A ring of 26 squares around 1/10 of a flux quantum

· · A B C · · ·
· D E F G H · ·
I J ○ ○ ○ K L M
N O ○ P Q R S T
U V W X Y · · ·
· Z · · · · · ·

A flux f = 1/10 threads the hole ○, and the lettered unit squares are field-free, with Neumann walls. Bound the lowest eigenvalue λ₁ of the continuum magnetic Laplacian.

Bounds, including those on the difference between two levels, are rounded outwards (lower ones down, upper ones up). Gaps and that difference come from the printed bounds.

For an upper bound, let ψ have constant modulus, and let its phase change only across the strips from the hole to the outside: W of length 1; AE, BF, CG, IJ, NO, PX and QY of length 2; KLM of length 3; PQRST of length 5. They cross at right angles in P and Q, and add like resistors, to Σ1/length = 151/30, so λ₁ ≤ (π/5)²/(26×151/30) ≤ 0.00302.

From below, split ψ into its means on the squares and a remainder, which costs at least π². That gives 1/λ₁ ≤ 1/a + 1/π², where a is the lowest level of the squares' graph Laplacian, with the phase π/5 on VW. Less 0.00133, that matrix has these Gaussian pivots:

square | neighbours | diagonal | pivot
A | B E | 1.99867 | 1.999
B | A C F | 2.99867 | 2.498
C | B G | 1.99867 | 1.598
D | E J | 1.99867 | 1.999
E | A D F | 2.99867 | 1.873
F | B E G | 2.99867 | 1.663
G | C F H | 2.99867 | 1.295
H | G K | 1.99867 | 1.226
I | J N | 1.99867 | 1.999
J | D I O | 2.99867 | 1.683
K | H L R | 2.99867 | 2.162
L | K M S | 2.99867 | 2.536
M | L T | 1.99867 | 1.604
N | I O U | 2.99867 | 2.348
O | J N V | 2.99867 | 1.676
P | Q X | 1.99867 | 1.999
Q | P R Y | 2.99867 | 2.498
R | K Q S | 2.99867 | 2.026
S | L R T | 2.99867 | 1.761
T | M S | 1.99867 | 0.386
U | N V | 1.99867 | 1.383
V | O U W Z | 3.99867 | 2.099
W | V X | 1.99867 | 1.522
X | P W Y | 2.99867 | 1.666
Y | Q X | 1.99867 | 0.308
Z | V | 0.99867 | 1.1×10⁻⁵

All 26 are positive, so a > 0.00133 and λ₁ ≥ 0.00132. On Crouzeix–Raviart triangles of diameter h:

h | edges | Liu's bound | linear Ritz | gap/Ritz | time
1 | 175 | 0.00149 | 0.00194 | 23% | 40 ms
1/2 | 662 | 0.00160 | 0.00179 | 11% | 70 ms
1/4 | 2572 | 0.001657 | 0.001729 | 4.2% | 0.1 s
1/8 | 10136 | 0.001678 | 0.001707 | 1.7% | 0.6 s

Given Liu's bound on a higher level, Lehmann–Goerisch with quartic elements encloses two.

f | graph bound | given | λ₁ | λ₂ | strips' bound
1/16 | 0.000519 | λ₃ ≥ 0.183 | 0.0006615 to 0.0006616 | 0.1253 to 0.1254 | 15π²/125632 ≤ 0.00118
1/10 | 0.00132 | λ₃ ≥ 0.19 | 0.001692 to 0.001693 | 0.1194 to 0.1195 | 3π²/9815 ≤ 0.00302
1/8 | 0.00206 | λ₃ ≥ 0.194 | 0.002642 to 0.002643 | 0.1147 to 0.1148 | 15π²/31408 ≤ 0.00472
1/4 | 0.00825 | λ₃ ≥ 0.221 | 0.01051 to 0.01052 | 0.08871 to 0.08872 | 15π²/7852 ≤ 0.0189
3/8 | 0.0183 | λ₃ ≥ 0.243 | 0.02341 to 0.02342 | 0.06347 to 0.06349 | 135π²/31408 ≤ 0.0425
7/16 | 0.0247 | λ₃ ≥ 0.25 | 0.03158 to 0.03159 | 0.05212 to 0.05213 | 735π²/125632 ≤ 0.0578
1/2 | 0.0310 | λ₃ ≥ 0.252 | 0.03891 to 0.03892 | 0.04372 to 0.04373 | 15π²/1963 ≤ 0.0755

At f = 1/2 they avoid crossing by 0.00480 to 0.00482, and the lower quartic state has these probabilities, in percent and uncertified:

   ·    ·  3.2  4.1  5.0    ·    ·    ·
   ·  1.1  2.5  4.0  5.3  6.5    ·    ·
 0.1  0.3    ○    ○    ○  7.2  8.2  8.9
<0.1 <0.1    ○  4.1  5.3  7.0  8.2  8.9
 0.1  0.3  1.4  3.3  4.6    ·    ·    ·
   ·  0.4    ·    ·    ·    ·    ·    ·